Rydberg blockade on a rectified heptagonal prism, at detuning Δ = 3

Among 21 atoms, the blockaded pairs are the path 1–2–…–21, 1–3, 1–11, 1–12, 2–9, 2–10, 3–5, 4–8, 4–9, 5–7, 6–18, 6–19, 7–21, 8–21, 10–15, 11–15, 12–14, 13–17, 13–18, 14–16, 16–20, 17–20, 19–21. No such pair may be doubly excited. In units of half the Rabi frequency, H = −Σ σˣᵢ − Δk on the allowed configurations, where k counts excited atoms and Δ = 3. Bound the lowest energy E₀.

Bounds, including those on Hψ/ψ, ⟨k⟩ and the cliques' levels, are rounded outwards (lower ones down, upper ones up). Widths come from the printed bounds.

Keeping the blockade only inside the cliques {1,2,3}, {4,8,9}, {5,6,7}, {10,11,15}, {12,13,14}, {16,17,20}, {18,19}, {21} enlarges the space, which can only lower the energy. Each clique is then a superatom whose drive grows as √size, with lowest level −(3 + √(9 + 4×3))/2 > −3.792, −(3 + √(9 + 4×2))/2 > −3.562 and −(3 + √(9 + 4×1))/2 > −3.303, so E₀ ≥ −6×3.792 − 3.562 − 3.303 = −29.617.

Off-diagonal elements are ≤ 0, so E₀ ≥ min Hψ/ψ for any ψ > 0 (Barta). The N(k) configurations with k excitations leave at most F(k) atoms free to be excited. Take ψ = 1.26ᵏ. Then Hψ/ψ (last column) is lowest for an excited set that leaves the most free:
k | N | such a set | its free atoms | F | −k/1.26 − 3k − 1.26F ≥
0 | 1 | {} | {1…21} | 21 | −26.46
1 | 21 | {1} | {4…10,13…21} | 16 | −23.96
2 | 168 | {1,10} | {4…8,13,14,16…21} | 13 | −23.97
3 | 644 | {1,4,10} | {6,7,13,14,16…21} | 10 | −23.99
4 | 1225 | {1,4,7,10} | {13,14,16…20} | 7 | −24
5 | 1085 | {1,4,6,10,21} | {13,14,16,17} | 4 | −24.01
6 | 371 | {1,4,6,10,13,16} | {21} | 1 | −24.03
7 | 29 | {1,4,6,10,13,16,21} | {} | 0 | −26.56
So this ψ gives E₀ ≥ −26.56. From above, ψ = 3.2ᵏ weights the rows by N×10.24ᵏ, mostly k = 4 (1.49%), k = 5 (13.48%), k = 6 (47.19%) and k = 7 (37.77%). The unrounded weights give ⟨k⟩ ≥ 6.210, so E₀ ≤ −(3 + 2/3.2)⟨k⟩ ≤ −22.51.

Now let ψ be any function of k. Barta gives E₀ ≥ −24.37 if every ratio r(k) = ψ(k+1)/ψ(k) has F(k)r(k) ≤ 24.37 − 3k − k/r(k−1). Rounding each down:
  r(0) = 24.37/21 → 1.16
  r(1) = (24.37 − 3 − 1/1.16)/16 → 1.281
  r(2) = (24.37 − 6 − 2/1.281)/13 → 1.292
  r(3) = (24.37 − 9 − 3/1.292)/10 → 1.304
  r(4) = (24.37 − 12 − 4/1.304)/7 → 1.328
  r(5) = (24.37 − 15 − 5/1.328)/4 → 1.401
  r(6) = (24.37 − 18 − 6/1.401)/1 → 2.087
and finally 24.37 − 21 − 7/2.087 ≈ 0.016 ≥ 0. This is a tridiagonal eigenproblem with squared off-diagonals (k+1)F(k) = 21, 32, 39, 40, 35, 24, 7. Rayleigh's upper bound replaces F(k) by its mean (k+1)N(k+1)/N(k), giving 21, 2²×168/21 ≈ 32.0, 3²×644/168 ≈ 34.5, 4²×1225/644 ≈ 30.4, 5²×1085/1225 ≈ 22.1, 6²×371/1085 ≈ 12.3, 7²×29/371 ≈ 3.83.

Barta's and Rayleigh's bounds, each optimized separately, with parameters counted after symmetry and widths relative to the 2.376 that driving provably gains below −21:
  ψ(k), from the two tridiagonal eigenvalues (7 parameters): [−24.3651, −22.7143], 69%
  a factor per excited atom (2 parameters): [−26.5391, −23.1568], 142%
  × a function of k (8 parameters): [−24.3651, −23.1588], 51%
  × a factor per free atom (10 parameters, 0.1 s): [−23.5307, −23.2815], 10%
  × second-neighbour pair factors (13 parameters): [−23.5201, −23.3692], 6.4%
  eigenvector (all 3544 configurations): [−23.3761, −23.3760]

Eigenvectors also give E₀ ≥ −21.848 at Δ = 2.75 and −24.9388 at 3.25. By concavity in Δ, the ground state's ⟨k⟩ lies between 4(23.376 − 21.848) = 6.112 and 4(24.9388 − 23.376) = 6.2512. So a measurement finds one of the 29 maximum independent sets with probability ≥ ⟨k⟩ − 6 ≥ 0.112 (numerically 0.44).